Saturation field of competing exchange on a bond-depleted body-centred cubic lattice, J = (−1, 1, 0.5, 0.5)

Spins 1/2 sit on an infinite body-centred cubic lattice with 1/5 of its bonds removed. Its 3D cell has five sites (A1, A2, B1, B2, C), and B1(1,1,0) is B1 shifted by (1,1,0) cells. Each cell's 16 bonds form four symmetry classes:
class 1, J₁ = −1: A1–B1, A1–B1(1,1,0), A2–B2, A2–B2(1,−1,0) (making chains)
class 2, J₂ = 1: A1–A2, A1–A2(−1,0,0), A1–A2(0,1,0), A1–A2(−1,1,0) (making sheets)
class 3, J₃ = 0.5: A1–B1(1,0,0), A1–B1(0,1,0), A2–B2(1,0,0), A2–B2(0,−1,0) (making chains)
class 4, J₄ = 0.5: B1–C, B1–C(1,1,0), B2–C(1,0,1), B2–C(0,1,1) (making sheets)
H = Σ J Sᵢ·Sⱼ − h Σ Sᶻᵢ counts each bond once, with ħ = 1. Bound h*, the least h at which the fully polarized state is a ground state.

Bounds are rounded outwards (lower ones down, upper ones up). Gaps come from the printed bounds.

Let p₁, p₂, p₃, p₄ average the singlet projector Π = 1/4 − S·S by class, and n average ν = 1/2 − Sᶻ. A cell's energy exceeds the polarized state's by 4p₁ − 4p₂ − 2p₃ − 2p₄ + 5hn. Since 0 ≤ Πᵢⱼ ≤ νᵢ + νⱼ, and the antiferromagnetic couplings sum to 5 at A1, 2 at B1 and 2 at C, h* ≤ 5.

Give a magnon, or one flipped spin, the amplitudes u = 7, −7, 1, −1, 0 on A1, A2, B1, B2, C in every cell. A bond's Π is then (Δu)²/2, and by class Σ(Δu)² is 4 × 6² = 144, 4 × 14² = 784, 4 × 6² = 144 and 4 × 1² = 4. So h* ≥ (−144 + 784 + 0.5 × 144 + 0.5 × 4)/(2 × 100) = 357/100 = 3.57.

This optimized state lies below the polarized one for h under its entry, by interval arithmetic.
state | h* ≥
one magnon, with Bloch phases (0°, 0°, 180°) per cell | 3.573
A search for compact bound states of two, three or four magnons found none that beats one magnon.

Spread the coefficients of 4p₁ − 4p₂ − 2p₃ − 2p₄ + 5hn over a cluster to make an operator W, perhaps with added terms whose weights cancel over equivalent places. If W ≥ 0, then summing its symmetry copies shows that no state lies below the polarized one, so h* ≤ h. Here is one of 8 clusters tried with tuned weights, the best trade-off of bound and simplicity in its size range:
I, a square with one of its 20 neighbours: A1, A2, A1(0,−1,0), B1, C(1,1,0)
The table has the best h at which a search by Newton's method certified each, to 0.001, with the number of free weights in brackets.
cluster | sites | equal weights | tuned weights | added pair terms | added three-site terms | gap relative to 3.573 | seconds
I | 5 | 4.711 | 3.575 (3) | 3.575 (5) | none free | 0.056% | 0.3

At h = 3.58, number the sites of I from 1 to 5 and share out these weights evenly:
Π, class 1, total 4: 4 over 1–4
Π, class 2, total −4: −2.6 over 1–2; −1.4 over 2–3
Π, class 3, total −2: −2 over 3–4
Π, class 4, total −2: −2 over 4–5
ν, A sites, total 7.16: 0.9 over 1; 4 over 2; 2.26 over 3
ν, B sites, total 7.16: 7.16 over 4
ν, C sites, total 3.58: 3.58 over 5
With 1 to 5 flipped spins, W's lowest levels are 0.0041, 0.77, 3.3, 9.7, 18. Interval Cholesky factorization proves W ≥ 0.0040 outside the polarized state, where it vanishes, so h* ≤ 3.58. The table's 3.575 comes from a separate certificate at that h, with the weights tuned to seven decimals.

The best upper bound is the table's entry for I with tuned weights, whose certificate isn't printed. So 3.573 ≤ h* ≤ 3.575. The two sides are only 0.002 apart.